Energy bounds for the spin-½ Ising–XX chain with bonds from the substitution A → AB, B → AAAA

An infinite chain has spins Sₙ of length ½ (ħ = 1). A bond of type A adds SᶻₙSᶻₙ₊₁ to H, and one of type B adds 0.75 (SˣₙSˣₙ₊₁ + SʸₙSʸₙ₊₁). The letters are those of the infinite word that A → AB, B → AAAA generates. Bound the ground-state energy per site, e.

Bounds are rounded outwards (lower ones down, upper ones up). Gaps come from the printed bounds.

The word begins ABAAAAABABABABABAAAAABAA. The letter counts transform by [[1, 4], [1, 0]], with leading eigenvalue (1 + √17)/2, so A and B have frequencies (7 − √17)/4 and (−3 + √17)/4. Counting longer words in the substituted ones gives theirs likewise. Share each term equally among the windows of three spins that hold it. H is the sum of the windows' operators, so e is at least the mean of their lowest levels.

bonds | frequency | operator | lowest level
AA | (5 − √17)/2 | 0.5 Sᶻ₁Sᶻ₂ + 0.5 Sᶻ₂Sᶻ₃ | −0.25
AB | (−3 + √17)/4 | 0.5 Sᶻ₁Sᶻ₂ + 0.375 (Sˣ₂Sˣ₃ + Sʸ₂Sʸ₃) | −√13/16 ≈ −0.2253
BA | (−3 + √17)/4 | 0.375 (Sˣ₁Sˣ₂ + Sʸ₁Sʸ₂) + 0.5 Sᶻ₂Sᶻ₃ | −√13/16 ≈ −0.2253

So e ≥ −0.2362.

On four spins equal shares give −0.2371. Shares may depend on the word, if they still add up along the chain. These optimized and rounded ones do better:

bonds | frequency | operator | lowest level
AAA | (15 − 3√17)/8 | Sᶻ₂Sᶻ₃ | −0.25
AAB | (5 − √17)/8 | Sᶻ₂Sᶻ₃ + 0.35 (Sˣ₃Sˣ₄ + Sʸ₃Sʸ₄) | −√149/40 ≈ −0.30516
ABA | (−3 + √17)/4 | 0 | 0
BAA | (5 − √17)/8 | 0.4 (Sˣ₁Sˣ₂ + Sʸ₁Sʸ₂) + Sᶻ₂Sᶻ₃ | −√41/20 ≈ −0.32016
BAB | (−11 + 3√17)/8 | 0.4 (Sˣ₁Sˣ₂ + Sʸ₁Sʸ₂) + Sᶻ₂Sᶻ₃ + 0.35 (Sˣ₃Sˣ₄ + Sʸ₃Sʸ₄) | −√13/8 ≈ −0.45069

So e ≥ −0.2279.

On five spins equal shares give −0.2298. These optimized and rounded ones do better:

bonds | frequency | operator | lowest level
AAAA | (5 − √17)/4 | 0.5 Sᶻ₂Sᶻ₃ + 0.5 Sᶻ₃Sᶻ₄ | −0.25
AAAB | (5 − √17)/8 | 0.3 Sᶻ₂Sᶻ₃ + 0.5 Sᶻ₃Sᶻ₄ + 0.15 (Sˣ₄Sˣ₅ + Sʸ₄Sʸ₅) | −(3 + √34)/40 ≈ −0.2208
AABA | (5 − √17)/8 | 0.2 Sᶻ₁Sᶻ₂ + 0.3 Sᶻ₂Sᶻ₃ + 0.2 (Sˣ₃Sˣ₄ + Sʸ₃Sʸ₄) + 0.2 Sᶻ₄Sᶻ₅ | −(2 + √41)/40 ≈ −0.2101
ABAA | (5 − √17)/8 | 0.2 Sᶻ₁Sᶻ₂ + 0.2 (Sˣ₂Sˣ₃ + Sʸ₂Sʸ₃) + 0.3 Sᶻ₃Sᶻ₄ + 0.2 Sᶻ₄Sᶻ₅ | −(2 + √41)/40 ≈ −0.2101
ABAB | (−11 + 3√17)/8 | 0.2 Sᶻ₁Sᶻ₂ + 0.3 (Sˣ₂Sˣ₃ + Sʸ₂Sʸ₃) + 0.3 Sᶻ₃Sᶻ₄ + 0.05 (Sˣ₄Sˣ₅ + Sʸ₄Sʸ₅) | −0.2053
BAAA | (5 − √17)/8 | 0.2 (Sˣ₁Sˣ₂ + Sʸ₁Sʸ₂) + 0.5 Sᶻ₂Sᶻ₃ + 0.3 Sᶻ₃Sᶻ₄ | −(3 + √41)/40 ≈ −0.2351
BABA | (−11 + 3√17)/8 | 0.1 (Sˣ₁Sˣ₂ + Sʸ₁Sʸ₂) + 0.3 Sᶻ₂Sᶻ₃ + 0.3 (Sˣ₃Sˣ₄ + Sʸ₃Sʸ₄) + 0.2 Sᶻ₄Sᶻ₅ | −0.225

So e ≥ −0.2245.

From above, cut the chain into blocks in symmetrized ground states, so that cut bonds average to zero. For example, open blocks have ground energies −0.250 for A, −0.375 for B, −0.750 for AAA, −0.701 for AAB, −0.625 for ABA and −0.791 for BAB. Optimized cuts give e ≤ −0.160 for blocks of up to 2 spins, −0.190 for 4, −0.202 for 6, −0.205 for 8, −0.207 for 10, −0.211 for 12 and −0.212 for 14. With up to six, the main blocks are AAAAA (30% of the spins), BABAB (26%) and AAAA (17%). After 7 substitutions A and B become blocks of 622 and 984 spins that tile the chain with the frequencies of A and B. On them, matrix-product states of bond dimension 16 have energies of at most −135.97 and −217.33, so the mean energy over the mean length gives e ≤ −0.2194.

In the optimized lower bounds below, each window may pass to the next any operator on their common spins, which can beat the shares printed above. A gap is the distance to −0.2194, as a fraction of |e| ≈ 0.2194.

spins | words | equal shares | gap | optimized | gap | time
3 | 3 | −0.2362 | 7.7% | −0.2362 | 7.7% | 0.1 s
4 | 5 | −0.2371 | 8.1% | −0.2279 | 3.9% | 0.3 s
5 | 7 | −0.2298 | 4.7% | −0.2242 | 2.2% | 0.7 s
6 | 10 | −0.2296 | 4.6% | −0.2227 | 1.5% | 2 s

Hence −0.2227 ≤ e ≤ −0.2194. The lower bound comes from the optimized windows of six spins in this table, by a separate certificate that is not printed.